Boundary terms in a cluster bound for the Hubbard model on the body-centred cubic lattice at n = 3/8

Spin-½ electrons move on an infinite three-dimensional lattice. The bond vectors, in the lattice basis, are (1,0,0), (0,1,0), (0,0,1), (1,1,1). Each site has eight bonds.

  H = −Σ_bonds t T_ij + Σ_sites U d_i,

with T_ij = Σ_σ (c†_iσ c_jσ + h.c.), n_i = n_i↑ + n_i↓ and d_i = n_i↑ n_i↓. Here t = 1 and U = 2. There are n = 3/8 electrons per site, and e is the ground-state energy per site.

Take the cluster 000 001 011 101 111 112, with sites numbered 1 to 6 in that order. Sites are named by position, so 100 is the site at (1,0,0). Which equalities between the means of equivalent operators raise its lower bound on e most, starting from equal weights?

Bounds are rounded outwards (lower ones down, upper ones up). Gaps and percentages come from the printed numbers.

Averaging a ground state over the lattice's symmetries keeps its energy and gives equivalent terms equal means. So if a cluster operator h has the same total coefficient, for each type of term, as one cell of H − μ Σ n_i, then e − 0.375μ = ⟨h⟩, which is at least the lowest level λ of h over all sectors of particle number and Sᶻ. Each bound has its own best μ, and a cluster's means refer to a mixture of the lowest states of h with the right density. The cluster has the bonds 12 15 23 24 26 35 45 56. Equal weights give
  h = −0.5(T_12 + T_15 + T_23 + T_24 + T_26 + T_35 + T_45 + T_56) + (1/3)(d_1 + d_2 + d_3 + d_4 + d_5 + d_6) − μ[(1/6)(n_1 + n_2 + n_3 + n_4 + n_5 + n_6)],
and e ≥ −2.7620 at μ ≈ 0.21. The largest sector has 400 states. Some of the means that should agree are (uncertified)
  d_1 0.019, d_2 0.053;
  n_1 0.315, n_2 0.495.

Upper bounds come from trial states. Uncorrelated sites, filled at random so as to minimize just the on-site terms, have energy 0. A Hartree–Fock state with no appreciable local spins and about equal densities on all sites gives e ≤ −1.4945. Separate rods holding 7/12 of the bonds, in matrix-product states of bond dimension 50, give e ≤ −1.1071. A gap is the distance from a lower bound to −1.4945, relative to the energy 1.4945 gained over the uncorrelated sites.

If operators F and G are equivalent in the lattice, a multiple of F − G may be added to h, and the best one forces ⟨F⟩ = ⟨G⟩. Below, operators are averaged over the permutations generated by (3 4), (2 5) and (1 3)(4 6). We write S_i for the spin at i, X_ij = Σ_σ (c†_iσ c_jσ + h.c.) n_i,−σ, Y_ij = Σ_σ (c†_iσ c_jσ + h.c.)(n_i,−σ − n_j,−σ)² and R_kij = c†_k↑ c†_k↓ (c_i↓ c_j↑ + c_j↓ c_i↑) + h.c. For the five types of operator whose means disagree most, among simple ones on up to three orbitals, imposing just the most violated relation gives
  T_25 − T_13, with mean 0.524: e ≥ −2.7199;
  Y_25 − Y_13, with mean 0.339: e ≥ −2.6868;
  n_2 − n_1, with mean 0.180: e ≥ −2.6769;
  X_25 − X_13, with mean 0.169: e ≥ −2.7217;
  R_215 − R_123, with mean 0.088: e ≥ −2.7373.
Each step below makes such trials and keeps the best, reoptimizing all coefficients. An arrow is a translation, and ~ another symmetry.
step | F | G | their sites | ⟨F⟩, ⟨G⟩ before | both after | lower bound | its rise as a share of the starting gap
1 | n_2 | n_1 | 001 → 000 | 0.495, 0.315 | 0.375 | −2.6769 | 6.7%
2 | T_25 | T_13 | 001 111 ~ 000 011 | 0.749, 0.580 | 0.648 | −2.6356 | 3.3%
3 | n_1 S_2·S_5 | n_2 S_1·S_3 | 000 001 111 ~ 001 000 011 | −0.002, −0.008 | −0.001 | −2.6352 | 0.03%
4 | X_25 | X_13 | 001 111 ~ 000 011 | 0.118, 0.113 | 0.115 | −2.6348 | 0.03%

Steps 2, 3 and 4 bring in operators that h did not contain. Rounded to three decimals, the final certificate, at μ = −0.41, adds to h
  0.413(n_2 − n_1) + 0.333(T_25 − T_13) + 0.058(n_1 S_2·S_5 − n_2 S_1·S_3) + 0.158(X_25 − X_13).
With 0, 1, 2, … electrons the lowest levels are about 0.00, −1.27, −2.481, −2.481, −2.481, −2.482, −2.482, −2.33, −2.17, −1.74, −1.22, 0.74, 2.82. The proved minimum gives e ≥ −2.4820 − 0.41 × 0.375 ≥ −2.6358. A separate certificate, not shown, has less rounded coefficients, and its own minimum over all particle numbers gives −2.6348.

Optimizing the weights of H's terms imposes 2 relations and gives −2.6756. Whole families, with P_ij = c†_i↑ c†_i↓ c_j↓ c_j↑ + h.c. and S_ij = ½ c†_i σ c_j + h.c. (σ being the Pauli matrices), add to that:
family | more relations | lower bound | share of that gap closed
+ T_ij | 1 | −2.6353 | 3.4%
+ R_kij | 2 | −2.6486 | 2.3%
+ n_k T_ij | 2 | −2.6505 | 2.1%
+ S_k·S_ij | 2 | −2.6550 | 1.7%
+ X_ij | 2 | −2.6603 | 1.3%
+ P_ij | 1 | −2.6603 | 1.3%
+ n_k S_i·S_j | 2 | −2.6615 | 1.2%
+ Y_ij | 1 | −2.6618 | 1.2%
+ d_k T_ij | 2 | −2.6685 | 0.6%
+ n_i d_j | 2 | −2.6698 | 0.5%
+ n_i n_j | 1 | −2.6714 | 0.4%
+ n_k n_i n_j | 1 | −2.6725 | 0.3%
+ the families on up to two orbitals together | 10 | −2.6345 | 3.5%
+ the families on up to three orbitals together | 23 | −2.6343 | 3.5%
The first eight families' largest mismatches at the optimized weights are T_25 0.747 against T_13 0.582; R_215 0.117 against R_123 0.094; n_1 T_25 0.167 against n_2 T_13 0.104; S_1·S_23 −0.077 against S_2·S_15 −0.103; X_25 0.133 against X_13 0.105; P_25 0.057 against P_13 0.037; n_2 S_1·S_5 0.000 against n_1 S_2·S_3 −0.004; Y_25 0.267 against Y_13 0.206.
The families d_i d_j, d_k S_i·S_j and S_i·S_j, with four relations in all, gain next to nothing alone and have no row. The last row took 0.7 s from a warm start, and the four chosen relations reach 99.6% of its gain over their starting point.

The gap 1.1398 of the best bound splits among the terms of H by the difference of their uncertified means:
term | coefficient per site | mean in the bound | in the best trial state | part of the gap
d_i | 2 | 0.029 | 0.035 | 0.012
T_ij | −4 | 0.673 | 0.391 | 1.128

Result: −2.6343 ≤ e ≤ −1.4945, a gap of 76%. The lower bound comes from adding the families on up to three orbitals together, by a separate certificate that is not shown.